Order of two Bloch levels at Γ in a monoclinic lattice with space group Pm

A particle in the infinite continuum has H = −∇² + V, with

V = 0.3 C₁ + 0.3 C₂ + 0.2 C₃ − 0.3 C₄
C₁ = cos x
C₂ = cos y
C₃ = cos z
C₄ = sin x cos y

The coordinates are the phases bᵢ·r of the cell's reciprocal basis, so ∇² = ∂x² + 0.5∂x∂z + 1.25∂y² + 1.5∂z², with energies in units of ħ²b₁²/2m. Reciprocal vectors G = (h, j, l) have integer entries, and |G|² = h² + 0.5hl + 1.25j² + 1.5l².

At Bloch vector k = (0, 0, 0), sector A is odd under (x, y, z) → (x, −y, z). Sector B is even under (x, −y, z). Bound their lowest levels, E_A and E_B, and Δ = E_B − E_A.

Bounds are rounded outwards (lower ones down, upper ones up). Percentages, and bounds on Δ for this V, come from the printed numbers.

Term by term V ≥ −(0.3×1 + 0.3×1 + 0.2×1 + 0.3×1) = −1.1, and subdividing the cell proves V ≥ v = −0.925.

Sector A has symmetrized waves of kinetic energy 1.25, 2.25, 2.25, …, of which ten are needed.

function | kinetic energy t | mean square
f₁ = sin y | 1.25 | 1/2
f₂ = cos x sin y | 2.25 | 1/4
f₃ = sin y cos z | 2.75 | 1/4
f₄ = cos(x − z) sin y | 3.25 | 1/4
f₅ = cos(x + z) sin y | 4.25 | 1/4
f₆ = sin 2y | 5 | 1/2
f₇ = cos 2x sin y | 5.25 | 1/4
f₈ = sin x sin 2y | 6 | 1/4
f₉ = cos x sin 2y | 6 | 1/4
f₁₀ = sin 2x sin 2y | 9 | 1/4

C₁f₁ = f₂
C₂f₁ = (1/2) f₆
C₃f₁ = f₃
C₄f₁ = (1/2) f₈
Vf₁ = 0.3 f₂ + 0.2 f₃ + 0.15 f₆ − 0.15 f₈
C₁f₂ = (1/2) f₁ + (1/2) f₇
C₂f₂ = (1/2) f₉
C₃f₂ = (1/2) f₄ + (1/2) f₅
C₄f₂ = (1/4) f₁₀
Vf₂ = 0.15 f₁ + 0.1 f₄ + 0.1 f₅ + 0.15 f₇ + 0.15 f₉ − 0.075 f₁₀

So f₁ has energy θ = 1.25, and squared couplings (after normalization) w₂ = 0.3²/2 = 0.045, w₃ = 0.2²/2 = 0.02, w₆ = 0.15² = 0.0225 and w₈ = 0.15²/2 = 0.01125. Orthogonal to f₁ and f₂, H ≥ t + v ≥ 2.25 − 0.925 = 1.325. So E = 1.166 is a lower bound if the Schur complement of H − E on f₁ and f₂ is nonnegative. Each other function lowers that by at most the product of its couplings over t + v − E, which leaves 1/2 × [[a, b], [b, c]], with
a = 0.084 − 0.02/0.659 − 0.0225/2.909 − 0.01125/3.909 ≥ 0.043
c = 0.542 − 0.005/1.159 − 0.005/2.159 − 0.01125/3.159 − 0.01125/3.909 − 0.0028125/6.909 ≥ 0.5285
b = 0.15
As a > 0 and ac ≥ b², E_A ≥ 1.166. From above, f₁ + u f₂ has energy (1.25 + 0.3 u + 1.125 u²)/(1 + 0.5 u²), and u = −0.29 gives E_A ≤ 1.207.

Sector B starts at t = 0, 1, 1, …, of which ten are needed.

function | t | mean square
g₁ = 1 | 0 | 1
g₂ = cos x | 1 | 1/2
g₃ = cos y | 1.25 | 1/2
g₄ = cos z | 1.5 | 1/2
g₅ = cos(x − z) | 2 | 1/2
g₆ = cos x cos y | 2.25 | 1/4
g₇ = sin x cos y | 2.25 | 1/4
g₈ = cos(x + z) | 3 | 1/2
g₉ = cos 2x | 4 | 1/2
g₁₀ = sin 2x cos y | 5.25 | 1/4

C₁g₁ = g₂
C₂g₁ = g₃
C₃g₁ = g₄
C₄g₁ = g₇
Vg₁ = 0.3 g₂ + 0.3 g₃ + 0.2 g₄ − 0.3 g₇
C₁g₂ = (1/2) g₁ + (1/2) g₉
C₂g₂ = g₆
C₃g₂ = (1/2) g₅ + (1/2) g₈
C₄g₂ = (1/2) g₁₀
Vg₂ = 0.15 g₁ + 0.1 g₅ + 0.3 g₆ + 0.1 g₈ + 0.15 g₉ − 0.15 g₁₀

Here θ = 0, and w₂ = 0.3²/2 = 0.045, w₃ = 0.3²/2 = 0.045, w₄ = 0.2²/2 = 0.02 and w₇ = 0.3²/4 = 0.0225. Keeping g₁ and g₂, with E = −0.173 below 1 − 0.925:
a = 0.173 − 0.045/0.498 − 0.02/0.748 − 0.0225/1.498 ≥ 0.0408
c = 0.5865 − 0.005/1.248 − 0.0225/1.498 − 0.005/2.248 − 0.01125/3.248 − 0.005625/4.498 ≥ 0.5605
b = 0.15
As a > 0 and ac ≥ b², E_B ≥ −0.173. From above, g₁ + u g₂ has energy (0.3 u + 0.5 u²)/(1 + 0.5 u²), and u = −0.29 gives E_B ≤ −0.043.

So far −1.38 ≤ Δ ≤ −1.209, which already puts B lower. Now let P project on a sector's n functions of least kinetic energy, listed above or not. Ritz's upper bound ignores the rest. Schur's lower bound keeps the couplings to them, but lowers V to −0.925 among them. Aronszajn's lowers W = V + 0.925 ≥ 0 to WP(PWP)⁻¹PW, and also bounds the second level, which Temple's inequality needs.

sector | n | Ritz (upper) | Schur | Aronszajn | Temple | (upper − best lower)/splitting | time
A | 1 | 1.25 | 1.05 | 1.07 | −0.07 | 14% | 3 ms
A | 3 | 1.207 | 1.166 | 1.168 | 1.118 | 3.0% | 4 ms
A | 7 | 1.194 | 1.182 | 1.182 | 1.158 | 0.93% | 4 ms
A | 16 | 1.18523 | 1.18502 | 1.18502 | 1.18415 | 0.016% | 5 ms
A | 36 | 1.185064 | 1.185050 | 1.185050 | 1.184936 | 0.0011% | 7 ms
B | 1 | 0.00 | −0.26 | −0.22 | −1.77 | 17% | 5 ms
B | 3 | −0.04 | −0.18 | −0.16 | −0.24 | 9.3% | 4 ms
B | 8 | −0.088 | −0.111 | −0.109 | −0.124 | 1.6% | 5 ms
B | 18 | −0.10177 | −0.10249 | −0.10246 | −0.10495 | 0.054% | 5 ms
B | 43 | −0.1023614 | −0.1023685 | −0.1023684 | −0.1024193 | 0.00054% | 9 ms

Hence −1.2874324 ≤ Δ ≤ −1.2874114, and B is lower. Among all the levels at this k (uncertified), E_A is band 4 and E_B is band 1.

First-order perturbation theory gives Δ = −1.25. Second order gives 1.25 − 0.045/1 − 0.02/1.5 − 0.0225/3.75 − 0.01125/4.75 ≈ 1.1833 for A, which is provably too low, by about 0.14% of |Δ|. For B it gives 0 − 0.045/1 − 0.045/1.25 − 0.02/1.5 − 0.0225/2.25 ≈ −0.1043, which is provably too low, by about 0.15% of |Δ|.

By Hellmann–Feynman, ⟨C⟩ is a level's slope in that term's amplitude. Every term has mean 0 in f₁ and g₁. The means in the converged states are uncertified, and the last column is proved.

term | mean in state A | in state B | Δ without the term
C₁ | −0.28 | −0.28 | [−1.29, −1.28]
C₂ | −0.04 | −0.24 | [−1.26, −1.25]
C₃ | −0.13 | −0.13 | [−1.29, −1.28]
C₄ | 0.02 | 0.07 | [−1.28, −1.27]